Ising triangular-lattice fragment of six spins with a mode that reaches one spin

With Pauli matrices X, Y, Z, and no cut-off on the quanta, whose energy is the unit,
H = h + a†a + gV(a + a†), g = 1,
h = 0.5(X₁ + X₂ + X₃ + X₄ + X₅ + X₆) − 0.5(Z₁Z₂ + Z₂Z₃ + Z₂Z₅ + Z₂Z₆ + Z₃Z₄ + Z₃Z₅ + Z₃Z₆ + Z₄Z₅),
V = Z₅.
Enclose the lowest energy E.

Bounds are rounded outwards (lower ones down, upper ones up). Gaps come from the printed numbers.

h has the lowest level −4.6909. With |A|² = A†A, dropping |a + gV|² leaves h − V² ≥ −5.691, where
V² = 1.
The bound ignores the commutators
C = [h, V] = −iY₅,
D = [V, C] = −2X₅,
C†C = 1.

Eigenstates have ⟨[H, Va]⟩ = ⟨(C − V)a − gV²⟩ = 0. Adding cg times this and its adjoint turns the square into |a + g(1 − c)V − gcC|², and leaves h − g²[(1 + c²)V² − c(1 − c)D + c²C†C]. Its lowest level, a lower bound on E for any c, is at least −5.672 at c = 0.03, −5.663 at 0.05, −5.653 at 0.1, −5.660 at 0.15 and −5.682 at 0.2 (near the best of eleven values tried, 10 ms in all). For c = 0.1 the operator is
h − 1.01V² + 0.09D − 0.01C†C = −1.02 + 0.5(X₁ + X₂ + X₃ + X₄ + X₆) + 0.32X₅ − 0.5(Z₁Z₂ + Z₂Z₃ + Z₂Z₅ + Z₂Z₆ + Z₃Z₄ + Z₃Z₅ + Z₃Z₆ + Z₄Z₅).

The adiabatic bound works with the coordinate q = (a + a†)/2 instead. The zero-point energy of an oscillator of frequency κ gives a†a ≥ (1 − κ²)q² − (1 − κ)/2, and what is left can be minimized at each q. The lowest level of h + 2qV is concave in q, so it lies above its chords, and its slope is at most 2 in size. At q = 0, ±0.2, …, ±1.2 it is at least −4.691, −5.054, −5.441, −5.832, −6.225, −6.62, −7.017. With κ = 0.25 the worst piece is −4.635 − 1.985q + 0.9375q² − 0.375, at q ≈ 1.059, so E ≥ −6.061. A finer and wider grid gives −6.061 at κ = 0.25, and a coherent state at q = 1 gives E ≤ −5.619.

Ritz gives −5.267 with 1 quantum, −5.495 with 2, −5.615 with 4 and −5.6264416 with 8. From below, E ≥ x if every 64×64 pivot Fₙ = h + n − x − (n + 1)g²VFₙ₊₁⁻¹V is positive, where a completed square shows Fₙ ≥ n/2 for large n. With that and Ritz at 19 quanta, E is in [−5.6264487, −5.6264486] (70 ms). Relative to the shift from h's level (≈ 0.936) the gaps are 6.9% (square), 2.8% (commutator) and 46% (adiabatic).

uncertified means | h | D
lowest level at c = 0 | −4.69 | 0.76
at c = 0.1 | −4.68 | 0.53
Ritz state, with ⟨a†a⟩ ≈ 0.96 | −4.65 | 0.34

As g varies, with the lower bounds on the left:
g | square | commutator (c) | adiabatic (κ) | E | coherent state
0.25 | −4.754 | −4.751 (0.15) | −4.927 (0.75) | [−4.747, −4.746] | −4.729
0.5 | −4.941 | −4.930 (0.15) | −5.227 (0.55) | [−4.916, −4.915] | −4.899
0.75 | −5.254 | −5.230 (0.1) | −5.597 (0.35) | [−5.207, −5.206] | −5.195
1 | −5.691 | −5.653 (0.1) | −6.061 (0.25) | [−5.627, −5.626] | −5.619
1.5 | −6.941 | −6.886 (0.1) | −7.327 (0.1) | [−6.857, −6.856] | −6.854
2 | −8.691 | −8.613 (0.05) | −9.082 (0.05) | [−8.598, −8.597] | −8.596